Barta bounds for the 1sσ level of CB¹⁰⁺ at R = 0.4

An electron in ℝ³ has H = −½Δ − 6/r_A − 5/r_B in atomic units, with A and B fixed 0.4 apart. With ξ = (r_A+r_B)/0.4 and η = (r_B−r_A)/0.4, 1sσ is f(ξ)g(η), where f has no node and g has no node. We enclose its energy E without any integral.

Bounds are rounded outwards (lower ones down, upper ones up). Gaps come from the printed bounds.

The atomic ψ = exp(−6r_A) has Hψ/ψ = −18 − 5/r_B, which has no floor. With both cusps, exp(−6r_A − 5r_B) has Hψ/ψ = −61/2 − 30cos θ, where AB subtends θ at the electron, so −121/2 ≤ E ≤ −1/2.

For E = −(25/2)p², 2r_Ar_B(H−E) acts on fg as the sum of
X = −(ξ²−1)∂² − 2ξ∂ + p²(ξ²−1) − 4.4ξ and Y = −(1−η²)∂² + 2η∂ + p²(1−η²) − 0.4η.
X's lowest eigenvalue α and Y's lowest β grow with p and cancel at 1sσ, so α + β ≥ 0 at some p proves E ≥ −(25/2)p². By Barta's inequality they lie within the ranges of Xf/f and Yg/g for positive trial functions.

From below, take p = 1.63, t = (ξ−1)/(ξ+1) in [0,1), and f = (ξ+1)^(0.35) e^(−1.63ξ)h(t). Then Xf/f has the term (3.26×1.35 − 4.4)ξ ≥ 0.001, and the rest is −1.491 − 0.123t − [t(1−t)²h″ + (1 − 7.82t + 0.3t²)h′]/h. Put h = exp(∫v dt) with v = 0.02. That makes the rest
−1.511 + 0.034t − 0.005t² − 0.0004t³,
which runs from −1.511 at t = 0 to −1.483 at 1. Adding the ξ term's 0.001, α ≥ −1.51.
Put g = exp(∫v dη) with v = 0.29 + 0.89η − 0.16η². Then Yg/g = 2.657 − 0.4η − 2.657η² − (1−η²)(0.974 + 0.196η + 0.699η² − 0.285η³ + 0.026η⁴) + 2η(0.29 + 0.89η − 0.16η²)
= 1.683 − 0.016η − 0.602η² + 0.161η³ + 0.674η⁴ − 0.285η⁵ + 0.026η⁶,
whose turning and end values are 1.920 at η = −1, 1.550 at −0.64, 1.683 at −0.01, 1.548 at 0.71 and 1.640 at 1. So β ≥ 1.54, α + β ≥ 0.03, and E ≥ −(25/2)(1.63)² ≥ −33.22. Here and below, coefficients are shown rounded, but each step and value uses the exact ones.

From above, take p = 1.59, and f = (ξ+1)^(0.38) e^(−1.59ξ)h(t). Then Xf/f has the term (3.18×1.38 − 4.4)ξ ≤ −0.0116, and the rest is −1.588 − 0.144t − [t(1−t)²h″ + (1 − 7.6t + 0.24t²)h′]/h. Put h = exp(∫v dt) with v = 0.02. That makes the rest
−1.608 + 0.007t − 0.004t² − 0.0004t³,
whose turning and end values are −1.608 at t = 0, −1.605 at 0.80 and −1.606 at 1. Adding the ξ term's −0.0116, α ≤ −1.61.
Put g = exp(∫v dη) with v = 0.41 + 0.79η − 0.21η². Then Yg/g = 2.528 − 0.4η − 2.528η² − (1−η²)(0.958 + 0.228η + 0.452η² − 0.332η³ + 0.044η⁴) + 2η(0.41 + 0.79η − 0.21η²)
= 1.57 + 0.192η − 0.442η² + 0.140η³ + 0.408η⁴ − 0.332η⁵ + 0.044η⁶,
whose turning and end values are 1.580 at η = −1, 1.330 at −0.70, 1.594 at 0.29 and 1.580 at 1. So β ≤ 1.60, α + β ≤ −0.01, and E ≤ −(25/2)(1.59)² ≤ −31.60.

At p = 1.63, α's floor −1.51 becomes −1.62 without the coefficient 0.02. At p = 1.63, β's floor 1.54 becomes 1.06 without the coefficient 0.29, −0.14 without the coefficient 0.89 and 1.44 without the coefficient −0.16. Without (ξ+1)^(0.35), Xf/f would fall like −1.14ξ and give no bound.

Tuning p and the polynomials in the two exponents, of the listed degrees in t and η, gives these bounds on E. It starts from a fit to the finite-difference results below. The slack is how far the floors lie under α and β at the true p.
degrees | lower | upper | gap/(−E) | slack under α, β | time
0, 0 | −70.2 | −25.6 | 138% | 0.1, 2 | 6 ms
0, 1 | −60.6 | −28.9 | 98% | 0.1, 2 | 60 ms
1, 2 | −33.5 | −31.1 | 7.4% | 0.0005, 0.1 | 0.1 s
1, 3 | −32.84 | −31.87 | 3.0% | 0.0005, 0.06 | 0.2 s
2, 4 | −32.49 | −32.16 | 1.0% | 8×10⁻⁶, 0.02 | 0.2 s
3, 6 | −32.334 | −32.301 | 0.10% | <10⁻⁶, 0.002 | 0.2 s
4, 8 | −32.3195 | −32.3165 | 0.0093% | <10⁻⁶, 0.0002 | 0.2 s

Finite differences, uncertified, give E ≈ −32.3180 and α = −β ≈ −1.570. At degree 3, the best Yg/g touches its floor at −0.63 (weight 0.44) and 0.73 (weight 0.56), the weights being the Lagrange multipliers of the search for the highest floor. As a distribution these have ⟨η⟩ = 0.13 and ⟨η²⟩ = 0.47, against the true 0.23 and 0.43.